Electrons at fillings 2/9, 2/5 and 4/7 of graphene's N = 1 Landau level, with softened Coulomb repulsion

Spin-polarized electrons on the infinite plane are confined to graphene's N = 1 Landau level, with ν particles per flux quantum. Lengths are in magnetic lengths ℓ, and energies in e²/ℓ. The Coulomb law is softened over a length 3. The pair potential is v(r) = 1/√(r² + 9), with transform v̂(k) = 2π exp(−3k)/k. The level's form factor is F = 1 − (1/4)x, with x = k². We bound ε, the least interaction energy per particle less the uniform mean field, in this projected model.

Bounds are rounded outwards: lower ones and their terms down, and upper ones (the trial states' energies) up. Gaps and percentages come from the printed numbers.

The guiding centres Rⱼ have a structure factor s = ⟨|Σⱼ exp(ik·Rⱼ)|²⟩/N ≥ 0, averaged over angles and without the mean density's peak. Write x = k² and [f] = ∫s f exp(−x/2) dx. A particle has on average aₘ = 2ν − 2(−1)ᵐ + [Lₘ] ≥ 0 partners of relative angular momentum m, with Laguerre's Lₘ(x). The statistics make aₘ = 0 for even m. Pairs of holes can't be negative in number either, so aₘ ≥ 8 − 4/ν for odd m. With U = (1 − (1/4)x)² v̂/(4π), ε = ε₀ + [U]/2, where ε₀ = −½∫U exp(−x/2) dx = −0.14187, rounded down. Since s ≥ 0, any W ≤ U has [W] ≤ [U]. A certificate is a W whose moment the constraints bound from below. Interval arithmetic proves each inequality for all x > 0.

Those are the pair constraints. For three-fermion operators O, ⟨O†O + OO†⟩ ≥ 0 gives matrix conditions on the same unknowns. T2 is for a pair with odd m and a hole with angular momentum j about it, up to some m + j. Its diagonal is aₘ/4 + [ψ] ≥ 1, where ψ = 2(i!/(i + l)!) xˡ Lᵢ⁽ˡ⁾(x)² exp(−x/2), i = min(m, j) and l = |m − j|. T1 is for three particles, up to some total angular momentum, and starts with 3a₁ + a₃ ≥ 16 − 16/(3ν).

ν = 2/9.
W = 0.01203L₀ + 0.00713L₁ + 0.00369L₂ + 0.00174L₃ + 0.00065L₄ + 0.00018L₅ = 0.02542 − 0.02323x + 0.01461x²/2 − 0.00614x³/6 + 0.00155x⁴/24 − 0.00018x⁵/120 ≤ U

x | 0.5 | 1 | 1.7 | 4 | 6 | 10 | 14.3
U | 0.06490 | 0.01400 | 0.00254 | 0 | 0.00003 | 0.00003 | 0.00001
W | 0.01551 | 0.00853 | 0.00253 | −0.00112 | 0.00002 | −0.00388 | −0.00174

So [W] = 0.01464 − 0.05084ν + 0.00713a₁ + 0.00174a₃ + 0.00018a₅, and ε ≥ −0.14187 + 0.00167 = −0.14020.

ν = 2/5. No short certificate was found that gains much.

ν = 4/7. No short certificate was found that gains much.

Upper bounds come from Hartree–Fock states. Uniform occupation gives νε₀, and each density wave adds its direct energy less its exchange.

State | ν = 2/9 | ν = 2/5 | ν = 4/7
uniform occupation | −0.0315 | −0.0567 | −0.0810
stripes | −0.1224 (period 6.1) | −0.1299 (period 5.4) | −0.1335 (period 5.4)
triangular Wigner crystal | −0.1337 | −0.1346 | −0.1364 (of holes)
triangular crystal of 2-particle bubbles | −0.1261 | −0.1342 | −0.1363 (of holes)
triangular crystal of 3-particle bubbles | – | −0.1314 | −0.1348 (of holes)

Optimized lower bounds follow, first from the pair constraints up to a given m, and last with one group of them left out.

Constraints | ν = 2/9 | ν = 2/5 | ν = 4/7 | Time
s ≥ 0 alone | −0.1419 | −0.1419 | −0.1419 | –
m ≤ 1 | −0.1417 | −0.1419 | −0.1419 | 0.04 s
m ≤ 3 | −0.1407 | −0.1419 | −0.1419 | 0.05 s
m ≤ 5 | −0.1402 | −0.1418 | −0.1419 | 0.06 s
m ≤ 7 | −0.1402 | −0.1418 | −0.1419 | 0.07 s
m ≤ 11 | −0.1401 | −0.1418 | −0.1419 | 0.09 s
m ≤ 15 | −0.1401 | −0.1418 | −0.1419 | 0.1 s
m ≤ 19 | −0.1401 | −0.1418 | −0.1419 | 0.1 s
pairs and T1 to 15 | −0.1401 | −0.1418 | −0.1418 | 0.3 s
pairs and T2 to 4 | −0.1401 | −0.1418 | −0.1419 | 0.2 s
pairs and T2 to 10 | −0.1400 | −0.1413 | −0.1415 | 0.6 s
pairs and T1 to 15 and T2 to 16 | −0.1396 | −0.1410 | −0.1413 | 1.6 s
m ≤ 19 without the statistics' zeros | −0.1401 | −0.1419 | −0.1419 | –
m ≤ 19 without aₘ ≥ 0 | −0.1419 | −0.1419 | −0.1419 | –
m ≤ 19 without hole pairs | – | – | −0.1419 | –

With gaps relative to the best trial state's gain over uniform occupation:
At ν = 2/9, −0.1396 ≤ ε ≤ −0.1337 (5.8%); T1 and T2 close 7.8% of the gap that pairs leave.
At ν = 2/5, −0.1410 ≤ ε ≤ −0.1346 (8.2%); T1 and T2 close 11% of the gap that pairs leave.
At ν = 4/7, −0.1413 ≤ ε ≤ −0.1364 (8.8%); T1 and T2 close 11% of the gap that pairs leave.

The first amplitudes at the relaxations' optima are uncertified, and 0 means under 0.0005. They're left out for ν = 2/5 and ν = 4/7.

m | 1 | 3 | 5 | 7
pseudopotential Vₘ | 0.243 | 0.205 | 0.180 | 0.161
ν = 2/9: aₘ with pair constraints | 0 | 0 | 0 | 3.39
with T1 and T2 | 0 | 0 | 1.22 | 0.69
in the best trial state | 0.03 | 0.31 | 1.03 | 1.64